# A lower bound for every wave function made of electron pairs in fixed orbitals: 6 electrons in 6 orbitals of crotonaldehyde with its C1–C2–C3–C4 dihedral at 150°

Crotonaldehyde (C₄H₆O, SMILES C/C=C/C=O, with its heavy atoms numbered from the left), turned about its C2–C3 bond so that the dihedral C1–C2–C3–C4 is 150° (from 180°). Bond lengths in Å: C2–C3 1.33; C3–C4 1.46; C4–O 1.21. We keep 6 electrons in 6 localized RHF/6-31G orbitals, and freeze the other 32. Filled in the mean field: 1 = σ(C3–C4), 2 = π(C4–O), 3 = π(C2–C3). Empty: 4 = π*(C2–C3), 5 = π*(C4–O), 6 = σ*(C3–C4). Only h_pp and the Coulomb and exchange integrals are kept, as no others matter below.

H = Σ h_pq E_pq + ½ Σ (pq|rs) (E_pq E_rs − δ_qr E_ps), where E_pq = a†_p↑ a_q↑ + a†_p↓ a_q↓. It is defined by these rounded integrals, in units of 10 millihartree, with h_pq = h_qp and (pq|rs) = (qp|rs) = (rs|pq). Any others are zero.
h11 = −300, h22 = −220, h33 = −205, h44 = −167, h55 = −201, h66 = −194
(11|11) = 72, (11|22) = 35, (11|33) = 40, (11|44) = 38, (11|55) = 45, (11|66) = 65, (22|22) = 57, (22|33) = 22, (22|44) = 21, (22|55) = 51, (22|66) = 36, (33|33) = 43, (33|44) = 45, (33|55) = 27, (33|66) = 39, (44|44) = 50, (44|55) = 25, (44|66) = 38, (55|55) = 54, (55|66) = 46, (66|66) = 64
(12|12) = 1, (13|13) = 3, (14|14) = 2, (15|15) = 3, (16|16) = 15, (23|23) = 1, (24|24) = 1, (25|25) = 15, (26|26) = 1, (34|34) = 13, (35|35) = 3, (36|36) = 1, (45|45) = 1, (46|46) = 2, (56|56) = 3

Proved bounds are rounded outwards, the gaps between them come from the printed numbers, and a number after “at most” is rounded up. Means, estimates and other approximate numbers below are rounded one at a time, so a list of them can miss its exact total in the last digit, and one that shows as zero may just be small.

Let E be the lowest energy of 6 electrons among states in which each of these orbitals is either empty or doubly occupied (seniority zero). They include perfect pairing, the antisymmetrized geminal power and pair coupled cluster in these orbitals, so a lower bound on E limits the expectation value of H in any of those wave functions.

## Pairs as hard-core bosons

Let b_p = a_p↓ a_p↑ and N_p = b_p†b_p, which is 0 or 1. The b of different orbitals commute, and b_p b_p† = 1 − N_p. On these states
H = Σ_p (2 h_pp + (pp|pp)) N_p + Σ_{p<q} (4 (pp|qq) − 2 K_pq) N_p N_q + Σ_{p<q} K_pq (b_p†b_q + b_q†b_p),
with K_pq = (pq|pq). Count departures from the mean-field state Φ by x_i = 1 − N_i for its filled orbitals and x_a = N_a for its empty ones. Then the first two sums are
D = −900 + 236 x1 + 159 x2 + 127 x3 + 100 x4 + 102 x5 + 202 x6 + 138 x1x2 + 154 x1x3 − 148 x1x4 − 174 x1x5 − 230 x1x6 + 86 x2x3 − 82 x2x4 − 174 x2x5 − 142 x2x6 − 154 x3x4 − 102 x3x5 − 154 x3x6 + 98 x4x5 + 148 x4x6 + 178 x5x6

## A trial state

Moving a pair from i to a raises D by some Δ. If that were the only excitation, it would have the amplitude −t, with t = K/(Δ/2 + √(Δ²/4 + K²)), and would lower the energy by K t. These are the main ones.

| i → a | K | Δ | t | K t |
| --- | --- | --- | --- | --- |
| 1 → 4 | 2 | 188 | 0.011 | 0.02 |
| 1 → 5 | 3 | 164 | 0.018 | 0.05 |
| 1 → 6 | 15 | 208 | 0.072 | 1.08 |
| 2 → 4 | 1 | 177 | 0.006 | 0.01 |
| 2 → 5 | 15 | 87 | 0.1676 | 2.51 |
| 2 → 6 | 1 | 219 | 0.0046 | 0.00 |
| 3 → 4 | 13 | 73 | 0.173 | 2.25 |
| 3 → 5 | 3 | 127 | 0.024 | 0.07 |
| 3 → 6 | 1 | 175 | 0.006 | 0.01 |

Tuning the amplitudes numerically for the lowest energy gives
ψ = exp(−0.01 b4†b1 − 0.02 b5†b1 − 0.07 b6†b1 − 0.17 b5†b2 − 0.17 b4†b3 − 0.02 b5†b3) Φ.
Summing exactly over its 14 configurations gives ⟨x⟩ ≈ (0.005, 0.028, 0.028, 0.028, 0.029, 0.005). D has the mean −894.36 and the hops −11.56, both rounded up, so E ≤ −905.92.

## A nearly linear bound on D

The squares will need a positive multiple of each x, so first get rid of most of D's products. They are large, but they are nearly those of the square of the total charge. With y_i = −x_i and y_a = x_a, the sum Σ y is zero, so we may subtract (Σ λ_p y_p)(Σ y). That takes λ_p + λ_q from the coefficient of each y_p y_q, and λ_p from that of x_p, as x² = x. If every y_p y_q had the same coefficient, taking each λ to be half of it would remove them all. In general we tune the λ numerically for the best final bound, together with the bounds on the products that remain. That tuning allows the square of any combination of the b, or of the b†, and not only the simpler squares in the next section. Tuning the λ, with general squares and nothing rounded, reaches a lower bound of about −906.10 (computed, not proved). With
λ = (103, 37, 49, 45, 53, 105),
D = −900 + 133 x1 + 122 x2 + 78 x3 + 55 x4 + 49 x5 + 97 x6 − 2 x1x2 + 2 x1x3 − 18 x1x5 − 22 x1x6 − 84 x2x5 − 60 x3x4 − 2 x4x6 + 20 x5x6
Drop the positive products. Bound each negative one by its own x, using x_p (1 − x_q) ≥ 0:
−2 x1x2 ≥ −2 x1, −18 x1x5 ≥ −18 x1, −22 x1x6 ≥ −22 x6, −84 x2x5 ≥ −84 x2, −60 x3x4 ≥ −29 x3 − 31 x4, −2 x4x6 ≥ −2 x6
That leaves
D ≥ −900 + 113 x1 + 38 x2 + 49 x3 + 24 x4 + 49 x5 + 73 x6

## Squares that vanish to first order

To first order in its amplitudes, a state like ψ is annihilated by B_i = b_i† + Σ_a t_ia b_a† and by B_a = b_a + Σ_i t_ia b_i. Subtract Σ z_p B_p†B_p from H. That removes the hop between i and a exactly if t_ia = K_ia/(z_i + z_a). The squares of the B also contain z_p x_p + r_p (1 − x_p), where r_p = Σ_q z_q t_pq², which we round up, and the r are what lowers the bound. A hop c between two filled or two empty orbitals becomes a square when |c| (x_p + x_q) is added, so that is taken from the x too. The z should be as large as all this allows. Subtracting μ Σ y trades the filled orbitals' coefficients against the empty ones'. The numerically tuned value μ = −8 leaves room for
z = (101.9, 30.3, 38.6, 30.8, 54.5, 77.1)
B1 = b1† + (2/132.7) b4† + (3/156.4) b5† + (15/179) b6†
B2 = b2† + (1/61.1) b4† + (15/84.8) b5† + (1/107.4) b6†
B3 = b3† + (13/69.4) b4† + (3/93.1) b5† + (1/115.7) b6†
B4 = b4 + (2/132.7) b1 + (1/61.1) b2 + (13/69.4) b3
B5 = b5 + (3/156.4) b1 + (15/84.8) b2 + (3/93.1) b3
B6 = b6 + (15/179) b1 + (1/107.4) b2 + (1/115.7) b3

The squares' cross terms also change the hops between two filled or two empty orbitals, to c = K_pq − Σ_s z_s t_ps t_qs. The table below adds up their unrounded sizes for each orbital, and rounds up. The c are about
0.75 for 1–2, 2.82 for 1–3, 0.59 for 2–3, 0.65 for 4–5, 1.80 for 4–6, 2.78 for 5–6

| orbital | coefficient of x, with μ | z | r | sizes of its leftover hops | what is left |
| --- | --- | --- | --- | --- | --- |
| 1 | 105 | 101.9 | 0.569 | 3.58 | 0.089 |
| 2 | 30 | 30.3 | 1.721 | 1.34 | 0.081 |
| 3 | 41 | 38.6 | 1.144 | 3.42 | 0.124 |
| 4 | 32 | 30.8 | 1.386 | 2.46 | 0.126 |
| 5 | 57 | 54.5 | 1.026 | 3.43 | 0.096 |
| 6 | 81 | 77.1 | 0.722 | 4.58 | 0.042 |

No leftover is negative. Hence E ≥ −900 − 0.569 − 1.721 − 1.144 − 1.386 − 1.026 − 0.722 = −906.568.

The lower bound is at most 0.65 below the upper bound. Evaluating each nonnegative part in ψ shows where that slack lies.

| part | slack |
| --- | --- |
| the squares for the filled orbitals | 0.06 |
| the squares for the empty orbitals | 0.06 |
| the squares for the leftover hops | 0.38 |
| the products that were dropped or bounded | 0.12 |
| the leftover terms in x, and rounding | 0.02 |
| rounding of the total and of the rows above | 0.01 |

## Putting the other hops to work

A hop K between two filled or two empty orbitals was paid for by the plain square of b_p + b_q or its adjoint, which doesn't vanish on ψ. Use the square of B_p + B_q instead. It pays for part of the main hops as well, and should win back up to about K Σ_s (t_ps + t_qs)².

| hop | K | estimated gain |
| --- | --- | --- |
| 1–2 | 1 | 0.05 |
| 1–3 | 3 | 0.16 |
| 2–3 | 1 | 0.09 |
| 4–5 | 1 | 0.09 |
| 4–6 | 2 | 0.10 |
| 5–6 | 3 | 0.14 |

Do this for 1–2, 1–3, 2–3, 4–5, 4–6 and 5–6. So subtract Σ Z_pq B_p†B_q, where the matrix Z has z on its diagonal and these K off it, and is positive definite. The amplitudes must now solve Σ_j Z_ij t_ja + Σ_b t_ib Z_ba = K_ia, and r_p = Σ t_pq Z_qs t_sp. With μ = −7, take
z = (106.1, 32, 42.5, 31.8, 56.4, 80.3)
B1 = b1† + 0.0094 b4† + 0.0154 b5† + 0.0801 b6†
B2 = b2† + 0.01 b4† + 0.169 b5† + 0.0035 b6†
B3 = b3† + 0.174 b4† + 0.0263 b5† + 0.0027 b6†
B4 = b4 + 0.0094 b1 + 0.01 b2 + 0.174 b3
B5 = b5 + 0.0154 b1 + 0.169 b2 + 0.0263 b3
B6 = b6 + 0.0801 b1 + 0.0035 b2 + 0.0027 b3

The squares' cross terms also change the hops between two filled or two empty orbitals, to c = K_pq − Z_pq − Σ t_ps Z_su t_uq. The table below adds up their unrounded sizes for each orbital, and rounds up. The c are about
−0.22 for 1–2, −0.13 for 1–3, −0.34 for 2–3, −0.30 for 4–5, −0.14 for 4–6, −0.17 for 5–6

| orbital | coefficient of x, with μ | z | r | sizes of its leftover hops | what is left |
| --- | --- | --- | --- | --- | --- |
| 1 | 106 | 106.1 | 0.543 | 0.35 | 0.093 |
| 2 | 31 | 32 | 1.623 | 0.56 | 0.063 |
| 3 | 42 | 42.5 | 1.014 | 0.47 | 0.044 |
| 4 | 31 | 31.8 | 1.313 | 0.45 | 0.063 |
| 5 | 56 | 56.4 | 0.986 | 0.48 | 0.106 |
| 6 | 80 | 80.3 | 0.684 | 0.32 | 0.064 |

No leftover is negative. Rounding the amplitudes leaves hops between filled and empty orbitals whose sizes add up to at most 0.025. Hence E ≥ −900 − 0.543 − 1.623 − 1.014 − 1.313 − 0.986 − 0.684 − 0.025 = −906.188.

The lower bound is at most 0.27 below the upper bound. Evaluating each nonnegative part in ψ shows where that slack lies.

| part | slack |
| --- | --- |
| the squares for the filled orbitals | 0.02 |
| the squares for the empty orbitals | 0.02 |
| the squares for the leftover hops | 0.05 |
| the products that were dropped or bounded | 0.12 |
| the leftover terms in x, and rounding | 0.04 |
| rounding of the total and of the rows above | 0.02 |

## Testing a natural-orbital functional

Piris's functional PNOF7 prescribes the means of x_p x_q and b_p†b_q directly, without a wave function. Pair the orbitals as 1–6, 2–5 and 3–4, and let φ_p = √(⟨x_p⟩(1 − ⟨x_p⟩)). The two orbitals of a pair are excited together, with ⟨b_i†b_a⟩ = −φ_i. Orbitals of different pairs are excited independently, and yet have ⟨b_p†b_q⟩ = −φ_p φ_q. With ⟨x⟩ = 0.007, 0.034 and 0.036 for the pairs, which is near its minimum, and 0 for any other orbital, its energy is about −906.63. That is below the bound, so no paired state has these means, and some part of the proof must be negative for them.

| part | value for PNOF7 |
| --- | --- |
| the squares for the filled orbitals | −0.37 |
| the squares for the empty orbitals | −0.40 |
| the squares for the leftover hops | 0.14 |
| the products that were dropped or bounded | 0.15 |
| the leftover terms in x, and rounding | 0.04 |

## Result

So, rounding outwards, −906.19 ≤ E ≤ −905.92 is proved for this Hamiltonian. The window is 0.27 wide (about 2.7 millihartree), against the 5.92 by which the upper bound lies below the mean-field determinant. Diagonalizing in floating point gives E ≈ −905.94, which isn't part of the proof.

# The same method for 6 electrons in 6 orbitals of crotonaldehyde with its C1–C2–C3–C4 dihedral at 100°

Crotonaldehyde (C₄H₆O, SMILES C/C=C/C=O, with its heavy atoms numbered from the left), turned about its C2–C3 bond so that the dihedral C1–C2–C3–C4 is 100° (from 180°). Bond lengths in Å: C2–C3 1.33; C3–C4 1.46; C4–O 1.21. We keep 6 electrons in 6 localized RHF/6-31G orbitals, and freeze the other 32. Filled in the mean field: 1 = σ(C3–C4), 2 = π(C4–O), 3 = π(C2–C3). Empty: 4 = π*(C2–C3), 5 = π*(C4–O), 6 = σ*(C3–C4). Only h_pp and the Coulomb and exchange integrals are kept, as no others matter below.

H = Σ h_pq E_pq + ½ Σ (pq|rs) (E_pq E_rs − δ_qr E_ps), where E_pq = a†_p↑ a_q↑ + a†_p↓ a_q↓. It is defined by these rounded integrals, in units of 10 millihartree, with h_pq = h_qp and (pq|rs) = (qp|rs) = (rs|pq). Any others are zero.
h11 = −298, h22 = −218, h33 = −207, h44 = −163, h55 = −200, h66 = −195
(11|11) = 71, (11|22) = 34, (11|33) = 42, (11|44) = 35, (11|55) = 45, (11|66) = 65, (22|22) = 58, (22|33) = 23, (22|44) = 20, (22|55) = 49, (22|66) = 36, (33|33) = 42, (33|44) = 42, (33|55) = 30, (33|66) = 41, (44|44) = 50, (44|55) = 25, (44|66) = 35, (55|55) = 53, (55|66) = 47, (66|66) = 64
(12|12) = 1, (13|13) = 3, (14|14) = 2, (15|15) = 2, (16|16) = 15, (23|23) = 1, (24|24) = 1, (25|25) = 14, (26|26) = 1, (34|34) = 11, (35|35) = 4, (36|36) = 2, (45|45) = 2, (46|46) = 1, (56|56) = 3

Let E be the lowest energy of 6 electrons among states in which each of these orbitals is either empty or doubly occupied (seniority zero).

## Pairs as hard-core bosons

On these states
H = Σ_p (2 h_pp + (pp|pp)) N_p + Σ_{p<q} (4 (pp|qq) − 2 K_pq) N_p N_q + Σ_{p<q} K_pq (b_p†b_q + b_q†b_p),
with K_pq = (pq|pq). Count departures from the mean-field state Φ by x_i = 1 − N_i for its filled orbitals and x_a = N_a for its empty ones. Then the first two sums are
D = −889 + 229 x1 + 154 x2 + 120 x3 + 84 x4 + 109 x5 + 206 x6 + 134 x1x2 + 162 x1x3 − 136 x1x4 − 176 x1x5 − 230 x1x6 + 90 x2x3 − 78 x2x4 − 168 x2x5 − 142 x2x6 − 146 x3x4 − 112 x3x5 − 160 x3x6 + 96 x4x5 + 138 x4x6 + 182 x5x6

## A trial state

| i → a | K | Δ | t | K t |
| --- | --- | --- | --- | --- |
| 1 → 4 | 2 | 177 | 0.011 | 0.02 |
| 1 → 5 | 2 | 162 | 0.012 | 0.02 |
| 1 → 6 | 15 | 205 | 0.0728 | 1.09 |
| 2 → 4 | 1 | 160 | 0.006 | 0.01 |
| 2 → 5 | 14 | 95 | 0.144 | 2.02 |
| 2 → 6 | 1 | 218 | 0.0046 | 0.00 |
| 3 → 4 | 11 | 58 | 0.1833 | 2.02 |
| 3 → 5 | 4 | 117 | 0.034 | 0.14 |
| 3 → 6 | 2 | 166 | 0.012 | 0.02 |

Tuning the amplitudes numerically for the lowest energy gives
ψ = exp(−0.01 b4†b1 − 0.01 b5†b1 − 0.07 b6†b1 − 0.14 b5†b2 − 0.18 b4†b3 − 0.03 b5†b3 − 0.01 b6†b3) Φ.
Summing exactly over its 16 configurations gives ⟨x⟩ ≈ (0.005, 0.019, 0.032, 0.031, 0.020, 0.005). D has the mean −884.21 and the hops −10.05, both rounded up, so E ≤ −894.26.

## A nearly linear bound on D

With y_i = −x_i and y_a = x_a, the sum Σ y is zero, so we may subtract (Σ λ_p y_p)(Σ y). Tuning the λ, with general squares and nothing rounded, reaches a lower bound of about −894.54 (computed, not proved). With
λ = (108, 36, 54, 38, 58, 106),
D = −889 + 121 x1 + 118 x2 + 66 x3 + 46 x4 + 51 x5 + 100 x6 − 10 x1x2 + 10 x1x4 − 10 x1x5 − 16 x1x6 − 4 x2x4 − 74 x2x5 − 54 x3x4 − 6 x4x6 + 18 x5x6
Keep each positive product k_ia x_i x_a whose filled and empty orbitals are joined by a hop, and drop the other positive products. Bound each negative one by its own x, using x_p (1 − x_q) ≥ 0:
−10 x1x2 ≥ −10 x1, −10 x1x5 ≥ −10 x1, −16 x1x6 ≥ −16 x6, −4 x2x4 ≥ −4 x2, −74 x2x5 ≥ −74 x2, −54 x3x4 ≥ −54 x4, −6 x4x6 ≥ −6 x6
That leaves
D ≥ −889 + 101 x1 + 40 x2 + 66 x3 − 8 x4 + 51 x5 + 78 x6 + 10 x1x4

## Squares that vanish to first order

Subtract Σ z_p B_p†B_p from H. Subtract the square of b_i†b_a + t_ia too, with the weight k_ia, which uses up a kept product and costs k_ia t_ia². That removes the hop between i and a exactly if t_ia = K_ia/(z_i + z_a + k_ia). The numerically tuned value μ = −25 leaves room for
z = (73.2, 15.6, 38.4, 16.1, 71.9, 99.9)
B1 = b1† + (2/99.3) b4† + (2/145.1) b5† + (15/173.1) b6†
B2 = b2† + (1/31.7) b4† + (14/87.5) b5† + (1/115.5) b6†
B3 = b3† + (11/54.5) b4† + (4/110.3) b5† + (2/138.3) b6†
B4 = b4 + (2/99.3) b1 + (1/31.7) b2 + (11/54.5) b3
B5 = b5 + (2/145.1) b1 + (14/87.5) b2 + (4/110.3) b3
B6 = b6 + (15/173.1) b1 + (1/115.5) b2 + (2/138.3) b3

The squares' cross terms also change the hops between two filled or two empty orbitals, to c = K_pq − Σ_s z_s t_ps t_qs. The table below adds up their unrounded sizes for each orbital, and rounds up. The c are about
0.76 for 1–2, 2.77 for 1–3, 0.47 for 2–3, 1.62 for 4–5, 0.76 for 4–6, 2.87 for 5–6

| orbital | coefficient of x, with μ | z | r | sizes of its leftover hops | what is left |
| --- | --- | --- | --- | --- | --- |
| 1 | 76 | 73.2 | 0.771 | 3.53 | 0.041 |
| 2 | 15 | 15.6 | 1.865 | 1.23 | 0.035 |
| 3 | 41 | 38.4 | 0.772 | 3.25 | 0.122 |
| 4 | 17 | 16.1 | 1.61 | 2.38 | 0.13 |
| 5 | 76 | 71.9 | 0.464 | 4.5 | 0.064 |
| 6 | 103 | 99.9 | 0.559 | 3.63 | 0.029 |

No leftover is negative. The terms k t² add up to at most 0.005. Hence E ≥ −889 − 0.771 − 1.865 − 0.772 − 1.61 − 0.464 − 0.559 − 0.005 = −895.046.

The lower bound is at most 0.79 below the upper bound.

| part | slack |
| --- | --- |
| the squares for the filled orbitals | 0.08 |
| the squares for the empty orbitals | 0.10 |
| the squares for the leftover hops | 0.38 |
| the squares of the b_i†b_a + t | 0.00 |
| the products that were dropped or bounded | 0.21 |
| the leftover terms in x, and rounding | 0.01 |
| rounding of the total and of the rows above | 0.01 |

## Putting the other hops to work

A hop K between two filled or two empty orbitals was paid for by the plain square of b_p + b_q or its adjoint, which doesn't vanish on ψ. Use the square of B_p + B_q instead.

| hop | K | estimated gain |
| --- | --- | --- |
| 1–2 | 1 | 0.04 |
| 1–3 | 3 | 0.19 |
| 2–3 | 1 | 0.09 |
| 4–5 | 2 | 0.19 |
| 4–6 | 1 | 0.06 |
| 5–6 | 3 | 0.12 |

Do this for 1–2, 1–3, 2–3, 4–5, 4–6 and 5–6. So subtract Σ Z_pq B_p†B_q, where the matrix Z has z on its diagonal and these K off it, and is positive definite. The amplitudes must now solve Σ_j Z_ij t_ja + Σ_b t_ib Z_ba + k_ia t_ia = K_ia, and r_p = Σ t_pq Z_qs t_sp. With μ = −24, take
z = (77.3, 17, 42, 16.9, 74.9, 102.1)
B1 = b1† + 0.0128 b4† + 0.0098 b5† + 0.0832 b6†
B2 = b2† + 0.0146 b4† + 0.1515 b5† + 0.0037 b6†
B3 = b3† + 0.1847 b4† + 0.0292 b5† + 0.0102 b6†
B4 = b4 + 0.0128 b1 + 0.0146 b2 + 0.1847 b3
B5 = b5 + 0.0098 b1 + 0.1515 b2 + 0.0292 b3
B6 = b6 + 0.0832 b1 + 0.0037 b2 + 0.0102 b3

The squares' cross terms also change the hops between two filled or two empty orbitals, to c = K_pq − Z_pq − Σ t_ps Z_su t_uq. The table below adds up their unrounded sizes for each orbital, and rounds up. The c are about
−0.19 for 1–2, −0.18 for 1–3, −0.44 for 2–3, −0.31 for 4–5, −0.21 for 4–6, −0.11 for 5–6

| orbital | coefficient of x, with μ | z | r | sizes of its leftover hops | what is left |
| --- | --- | --- | --- | --- | --- |
| 1 | 77 | 77.3 | 0.725 | 0.37 | 0.055 |
| 2 | 16 | 17 | 1.737 | 0.64 | 0.097 |
| 3 | 42 | 42 | 0.679 | 0.62 | 0.059 |
| 4 | 16 | 16.9 | 1.47 | 0.53 | 0.04 |
| 5 | 75 | 74.9 | 0.447 | 0.42 | 0.127 |
| 6 | 102 | 102.1 | 0.546 | 0.32 | 0.126 |

No leftover is negative. Rounding the amplitudes leaves hops between filled and empty orbitals whose sizes add up to at most 0.031. The terms k t² add up to at most 0.002. Hence E ≥ −889 − 0.725 − 1.737 − 0.679 − 1.47 − 0.447 − 0.546 − 0.031 − 0.002 = −894.637.

The lower bound is at most 0.38 below the upper bound.

| part | slack |
| --- | --- |
| the squares for the filled orbitals | 0.03 |
| the squares for the empty orbitals | 0.04 |
| the squares for the leftover hops | 0.05 |
| the squares of the b_i†b_a + t | 0.00 |
| the products that were dropped or bounded | 0.21 |
| the leftover terms in x, and rounding | 0.04 |
| rounding of the total and of the rows above | 0.01 |

## Testing a natural-orbital functional

Piris's functional PNOF7 prescribes the means of x_p x_q and b_p†b_q directly, without a wave function. Pair the orbitals as 1–6, 2–5 and 3–4, and let φ_p = √(⟨x_p⟩(1 − ⟨x_p⟩)). With ⟨x⟩ = 0.007, 0.027 and 0.044 for the pairs, which is near its minimum, and 0 for any other orbital, its energy is about −895.00. That is below the bound, so no paired state has these means, and some part of the proof must be negative for them.

| part | value for PNOF7 |
| --- | --- |
| the squares for the filled orbitals | −0.36 |
| the squares for the empty orbitals | −0.49 |
| the squares for the leftover hops | 0.15 |
| the squares of the b_i†b_a + t | 0.00 |
| the products that were dropped or bounded | 0.28 |
| the leftover terms in x, and rounding | 0.05 |
| rounding of the total and of the rows above | 0.01 |

## Result

So, rounding outwards, −894.64 ≤ E ≤ −894.26 is proved for this Hamiltonian. The window is 0.38 wide (about 3.8 millihartree), against the 5.26 by which the upper bound lies below the mean-field determinant. Diagonalizing in floating point gives E ≈ −894.27, which isn't part of the proof.

# The same method for two B–O π bonds and three lone pairs of metaboric acid with its B–O1–H angle at 80°

Metaboric acid (BHO₂, SMILES OB=O, with its heavy atoms numbered from the left), with its B–O1–H angle set to 80°. It lies in the xy plane. Bond lengths in Å: B–O3 1.20. We keep 10 electrons in 7 localized RHF/cc-pVDZ orbitals, and freeze the other 12. Filled in the mean field: 1 = sp(O3), 2 = sp(O1), 3 = pz(O1), 4 = π(B–O3), 5 = πz(B–O3). Empty: 6 = π*(B–O3), 7 = πz*(B–O3). Only h_pp and the Coulomb and exchange integrals are kept, as no others matter below.

H = Σ h_pq E_pq + ½ Σ (pq|rs) (E_pq E_rs − δ_qr E_ps), where E_pq = a†_p↑ a_q↑ + a†_p↓ a_q↓. It is defined by these rounded integrals, in millihartree, with h_pq = h_qp and (pq|rs) = (qp|rs) = (rs|pq). Any others are zero.
h11 = −4744, h22 = −4189, h33 = −3957, h44 = −4390, h55 = −4412, h66 = −3507, h77 = −3480
(11|11) = 869, (11|22) = 178, (11|33) = 199, (11|44) = 627, (11|55) = 635, (11|66) = 427, (11|77) = 411, (22|22) = 867, (22|33) = 680, (22|44) = 211, (22|55) = 209, (22|66) = 317, (22|77) = 336, (33|33) = 722, (33|44) = 236, (33|55) = 236, (33|66) = 343, (33|77) = 377, (44|44) = 643, (44|55) = 591, (44|66) = 470, (44|77) = 427, (55|55) = 655, (55|66) = 441, (55|77) = 455, (66|66) = 485, (66|77) = 440, (77|77) = 474
(13|13) = 1, (14|14) = 61, (15|15) = 63, (16|16) = 34, (17|17) = 31, (23|23) = 79, (24|24) = 2, (25|25) = 1, (26|26) = 22, (27|27) = 17, (35|35) = 4, (36|36) = 4, (37|37) = 57, (45|45) = 29, (46|46) = 113, (47|47) = 10, (56|56) = 11, (57|57) = 105, (67|67) = 20

Let E be the lowest energy of 10 electrons among states in which each of these orbitals is either empty or doubly occupied (seniority zero).

## Pairs as hard-core bosons

On these states
H = Σ_p (2 h_pp + (pp|pp)) N_p + Σ_{p<q} (4 (pp|qq) − 2 K_pq) N_p N_q + Σ_{p<q} K_pq (b_p†b_q + b_q†b_p),
with K_pq = (pq|pq). Count departures from the mean-field state Φ by x_i = 1 − N_i for its filled orbitals and x_a = N_a for its empty ones. Then the first two sums are
D = −24900 + 2313 x1 + 2563 x2 + 1956 x3 + 1661 x4 + 1679 x5 + 1095 x6 + 1098 x7 + 712 x1x2 + 794 x1x3 + 2386 x1x4 + 2414 x1x5 − 1640 x1x6 − 1582 x1x7 + 2562 x2x3 + 840 x2x4 + 834 x2x5 − 1224 x2x6 − 1310 x2x7 + 944 x3x4 + 936 x3x5 − 1364 x3x6 − 1394 x3x7 + 2306 x4x5 − 1654 x4x6 − 1688 x4x7 − 1742 x5x6 − 1610 x5x7 + 1720 x6x7

## A trial state

| i → a | K | Δ | t | K t |
| --- | --- | --- | --- | --- |
| 1 → 6 | 34 | 1768 | 0.0192 | 0.7 |
| 1 → 7 | 31 | 1829 | 0.017 | 0.5 |
| 2 → 6 | 22 | 2434 | 0.009 | 0.2 |
| 2 → 7 | 17 | 2351 | 0.007 | 0.1 |
| 3 → 6 | 4 | 1687 | 0.002 | 0.0 |
| 3 → 7 | 57 | 1660 | 0.0343 | 2.0 |
| 4 → 6 | 113 | 1102 | 0.1015 | 11.5 |
| 4 → 7 | 10 | 1071 | 0.009 | 0.1 |
| 5 → 6 | 11 | 1032 | 0.011 | 0.1 |
| 5 → 7 | 105 | 1167 | 0.0893 | 9.4 |

Tuning the amplitudes numerically for the lowest energy gives
ψ = exp(−0.02 b6†b1 − 0.01 b7†b1 − 0.01 b6†b2 − 0.01 b7†b2 − 0.03 b7†b3 − 0.1 b6†b4 − 0.01 b6†b5 − 0.09 b7†b5) Φ.
Summing exactly over its 19 configurations gives ⟨x⟩ ≈ (0.000, 0.000, 0.001, 0.010, 0.008, 0.010, 0.009). D has the mean −24876.74 and the hops −46.87, both rounded up, so E ≤ −24923.6.

## A nearly linear bound on D

With y_i = −x_i and y_a = x_a, the sum Σ y is zero, so we may subtract (Σ λ_p y_p)(Σ y). Tuning the λ, with general squares and nothing rounded, reaches a lower bound of about −24924.6 (computed, not proved). With
λ = (730, −18, 85, 859, 851, 891, 829),
D = −24900 + 1583 x1 + 2581 x2 + 1871 x3 + 802 x4 + 828 x5 + 204 x6 + 269 x7 − 21 x1x3 + 797 x1x4 + 833 x1x5 − 19 x1x6 − 23 x1x7 + 2495 x2x3 − x2x4 + x2x5 − 351 x2x6 − 499 x2x7 − 388 x3x6 − 480 x3x7 + 596 x4x5 + 96 x4x6 + 70 x5x7
Keep each positive product k_ia x_i x_a whose filled and empty orbitals are joined by a hop, and drop the other positive products. Bound each negative one by its own x, using x_p (1 − x_q) ≥ 0:
−21 x1x3 ≥ −21 x1, −19 x1x6 ≥ −19 x1, −23 x1x7 ≥ −23 x1, −x2x4 ≥ −x2, −351 x2x6 ≥ −351 x2, −499 x2x7 ≥ −499 x2, −388 x3x6 ≥ −388 x3, −480 x3x7 ≥ −480 x3
That leaves
D ≥ −24900 + 1520 x1 + 1730 x2 + 1003 x3 + 802 x4 + 828 x5 + 204 x6 + 269 x7 + 96 x4x6 + 70 x5x7

## Squares that vanish to first order

Subtract Σ z_p B_p†B_p from H. Subtract the square of b_i†b_a + t_ia too, with the weight k_ia, which uses up a kept product and costs k_ia t_ia². That removes the hop between i and a exactly if t_ia = K_ia/(z_i + z_a + k_ia). The numerically tuned value μ = −263 leaves room for
z = (1134, 1385, 659, 454, 477, 454, 520)
B1 = b1† + (34/1588) b6† + (31/1654) b7†
B2 = b2† + (22/1839) b6† + (17/1905) b7†
B3 = b3† + (4/1113) b6† + (57/1179) b7†
B4 = b4† + (113/1004) b6† + (10/974) b7†
B5 = b5† + (11/931) b6† + (105/1067) b7†
B6 = b6 + (34/1588) b1 + (22/1839) b2 + (4/1113) b3 + (113/1004) b4 + (11/931) b5
B7 = b7 + (31/1654) b1 + (17/1905) b2 + (57/1179) b3 + (10/974) b4 + (105/1067) b5

The squares' cross terms also change the hops between two filled or two empty orbitals, to c = K_pq − Σ_s z_s t_ps t_qs. The table below adds up their unrounded sizes for each orbital, and rounds up. The c are about
−0.2 for 1–2, 0.5 for 1–3, 59.8 for 1–4, 61.9 for 1–5, 78.8 for 2–3, 1.3 for 2–4, 0.5 for 2–5, −0.4 for 3–4, 1.5 for 3–5, 27.9 for 4–5, 18.2 for 6–7

| orbital | coefficient of x, with μ | z | r | sizes of its leftover hops | what is left |
| --- | --- | --- | --- | --- | --- |
| 1 | 1257 | 1134 | 0.4 | 122.5 | 0.9 |
| 2 | 1467 | 1385 | 0.11 | 80.8 | 1.31 |
| 3 | 740 | 659 | 1.23 | 81.2 | 1.03 |
| 4 | 539 | 454 | 5.81 | 89.5 | 1.31 |
| 5 | 565 | 477 | 5.1 | 91.8 | 1.3 |
| 6 | 467 | 454 | 6.55 | 18.3 | 1.25 |
| 7 | 532 | 520 | 6.72 | 18.3 | 0.42 |

No leftover is negative. The terms k t² add up to at most 1.9. Hence E ≥ −24900 − 0.4 − 0.11 − 1.23 − 5.81 − 5.1 − 6.55 − 6.72 − 1.9 = −24927.82.

The lower bound is at most 4.3 below the upper bound.

| part | slack |
| --- | --- |
| the squares for the filled orbitals | 0.5 |
| the squares for the empty orbitals | 0.4 |
| the squares for the leftover hops | 2.7 |
| the squares of the b_i†b_a + t | 0.0 |
| the products that were dropped or bounded | 0.5 |
| the leftover terms in x, and rounding | 0.1 |
| rounding of the total and of the rows above | 0.1 |

## Putting the other hops to work

A hop K between two filled or two empty orbitals was paid for by the plain square of b_p + b_q or its adjoint, which doesn't vanish on ψ. Use the square of B_p + B_q instead.

| hop | K | estimated gain |
| --- | --- | --- |
| 1–3 | 1 | 0.0 |
| 1–4 | 61 | 1.1 |
| 1–5 | 63 | 0.9 |
| 2–3 | 79 | 0.3 |
| 2–4 | 2 | 0.0 |
| 2–5 | 1 | 0.0 |
| 3–5 | 4 | 0.1 |
| 4–5 | 29 | 0.8 |
| 6–7 | 20 | 0.6 |

Do this for 1–4, 1–5, 2–3, 3–5, 4–5 and 6–7, and skip any hop whose estimate is under 5% of the largest. So subtract Σ Z_pq B_p†B_q, where the matrix Z has z on its diagonal and these K off it, and is positive definite. The amplitudes must now solve Σ_j Z_ij t_ja + Σ_b t_ib Z_ba + k_ia t_ia = K_ia, and r_p = Σ t_pq Z_qs t_sp. With μ = −299, take
z = (1218, 1428, 701, 504, 528, 507, 572)
B1 = b1† + 0.0158 b6† + 0.0139 b7†
B2 = b2† + 0.0112 b6† + 0.0066 b7†
B3 = b3† + 0.0018 b6† + 0.0441 b7†
B4 = b4† + 0.101 b6† + 0.0042 b7†
B5 = b5† + 0.0051 b6† + 0.0887 b7†
B6 = b6 + 0.0158 b1 + 0.0112 b2 + 0.0018 b3 + 0.101 b4 + 0.0051 b5
B7 = b7 + 0.0139 b1 + 0.0066 b2 + 0.0441 b3 + 0.0042 b4 + 0.0887 b5

The squares' cross terms also change the hops between two filled or two empty orbitals, to c = K_pq − Z_pq − Σ t_ps Z_su t_uq. The table below adds up their unrounded sizes for each orbital, and rounds up. The c are about
−0.1 for 1–2, 0.6 for 1–3, −0.9 for 1–4, −0.8 for 1–5, −0.2 for 2–3, 1.4 for 2–4, 0.6 for 2–5, −0.3 for 3–4, −2.2 for 3–5, −0.7 for 4–5, −1.4 for 6–7

| orbital | coefficient of x, with μ | z | r | sizes of its leftover hops | what is left |
| --- | --- | --- | --- | --- | --- |
| 1 | 1221 | 1218 | 0.25 | 2.5 | 0.75 |
| 2 | 1431 | 1428 | 0.1 | 2.4 | 0.7 |
| 3 | 704 | 701 | 1.12 | 3.4 | 0.72 |
| 4 | 503 | 504 | 5.2 | 3.3 | 0.9 |
| 5 | 529 | 528 | 4.54 | 4.3 | 1.24 |
| 6 | 503 | 507 | 5.88 | 1.4 | 0.48 |
| 7 | 568 | 572 | 6.09 | 1.4 | 0.69 |

No leftover is negative. Rounding the amplitudes leaves hops between filled and empty orbitals whose sizes add up to at most 0.41. The terms k t² add up to at most 1.54. Hence E ≥ −24900 − 0.25 − 0.1 − 1.12 − 5.2 − 4.54 − 5.88 − 6.09 − 0.41 − 1.54 = −24925.13.

The lower bound is at most 1.6 below the upper bound.

| part | slack |
| --- | --- |
| the squares for the filled orbitals | 0.2 |
| the squares for the empty orbitals | 0.2 |
| the squares for the leftover hops | 0.1 |
| the squares of the b_i†b_a + t | 0.0 |
| the products that were dropped or bounded | 0.5 |
| the leftover terms in x, and rounding | 0.5 |
| rounding of the total and of the rows above | 0.1 |

## Testing a natural-orbital functional

Piris's functional PNOF7 prescribes the means of x_p x_q and b_p†b_q directly, without a wave function. Pair the orbitals as 4–6 and 5–7, and let φ_p = √(⟨x_p⟩(1 − ⟨x_p⟩)). With ⟨x⟩ = 0.011 and 0.009 for the pairs, which is near its minimum, and 0 for any other orbital, its energy is about −24922.1. That is above the proved bound, so this test doesn't rule these means out.

## Result

So, rounding outwards, −24925.2 ≤ E ≤ −24923.6 is proved for this Hamiltonian. The window is 1.6 millihartree wide, against the 23.6 by which the upper bound lies below the mean-field determinant. Diagonalizing in floating point gives E ≈ −24923.8, which isn't part of the proof.